Laser alignment of OBr₂ at 5 GW/cm²

Treat OBr₂ as a rigid rotor with polarizabilities 11.56, 6.39 and 6.1 Å³ along its principal axes of inertia a, b and c (B3LYP/def2-TZVPPD), in a linearly polarized, nonresonant laser. With no angular momentum about the polarization, a state is a function of the polarization's direction n = (x, y, z) in that frame. In GHz, with L = −i n×∇ on the unit sphere, rounded rotational constants, a coupling of 0.3163 per Å³·GW/cm² and an isotropic shift dropped,

H = 35.19 L_x² + 1.315 L_y² + 1.268 L_z² − 8.64x² − 0.46y².

Ignoring nuclear spin, bound the ground level E, the distance δ to the lowest level that is odd under n → −n, and the alignment ⟨x²⟩. All claims are about this model, not about experiment.

Bounds, including derived ones, are rounded outwards (lower ones down, upper ones up). Percentages come from the printed numbers.

Write X = x², Y = y² and Z = z², so that X + Y + Z = 1. Since ‖(iL_x − w·yz)ψ‖² ≥ 0, L_x² ≥ w(Z − Y) − w²YZ for any real w, and cyclically for the other axes. The choices w = (−0.0045, 1.87, −1.88) give

35.19 L_x² ≥ −0.158355(Z − Y) − 0.0007125975YZ,
1.315 L_y² ≥ 2.45905(X − Z) − 4.5984235ZX,
1.268 L_z² ≥ −2.38384(Y − X) − 4.4816192XY,

so H ≥ U ≈ −3.7971X − 2.6855Y − 2.6174Z − 0.0007YZ − 4.5984ZX − 4.4816XY. A quadratic on a triangle is lowest at a corner, or at a stationary point of an edge or of the inside. The corners give −3.7971, −2.6855 and −2.6174, and the stationary points −4.4325 at (0.628, 0, 0.372) and −4.4306 at (0.624, 0.376, 0). Hence E ≥ −4.433, where the potential alone gives −8.64.

The table shows what each square is worth, with the other w's optimized again. If the w's add to zero, U is the local energy of the exponential of a quadratic form, as in Barta's method. Slack is the distance to the best upper bound below, −3.947434814, relative to the zero-point energy 4.69.

choice | bound | slack
all three free | −4.433 | 10%
sum zero: (−0.0036, 1.9, −1.8964) | −4.433 | 10%
without 35.19 L_x² | −4.435 | 10%
without 1.315 L_y² | −5.39 | 31%
without 1.268 L_z² | −5.36 | 30%

Here the third free parameter gains almost nothing over Barta's form.

From above, a constant has energy −9.1/3, so E ≤ −3.033, too high by 19% of the zero-point energy. To converge, keep the spherical harmonics of one parity up to degree J (Ritz's upper bound), and among the rest replace the potential by −8.64. That lowers H and leaves only degree J + 2 coupled, while higher degrees lie above 1.268(J + 4)(J + 5) − 8.64.

J (even, odd) | E | odd level | δ | time
0, 1 | [−4.7, −3.0] | [−3.18, −2.69] | [−0.2, 2.1] | 10 ms
2, 3 | [−3.952, −3.926] | [−3.0426, −3.0392] | [0.883, 0.913] | 10 ms
4, 5 | [−3.947441, −3.947363] | [−3.0421769, −3.0421714] | [0.905186, 0.905270] | 10 ms
6, 7 | [−3.947434883, −3.947434814] | [−3.0421765377, −3.0421765334] | [0.905258, 0.905259] | 20 ms

This passes the three squares at J = 2. Without the laser δ would be 2.583, so it is now 0.35 of that. E is concave in the coefficient 8.64 of −x², with slope −⟨x²⟩. It is at least −3.8978 at 8.55 and −3.99728 at 8.73, and at most −3.94743 midway. So (−3.8978 + 3.94743)/0.09 ≤ ⟨x²⟩ ≤ (−3.94743 + 3.99728)/0.09, and the a axis of OBr₂ has 0.5514 ≤ ⟨x²⟩ ≤ 0.5539. The last Ritz state has means (0.553, 0.224, 0.224) for (X, Y, Z), uncertified.

Gaps and ratios use the printed bounds unless stated. Intermediate decimals and uncertified values are each rounded from full precision.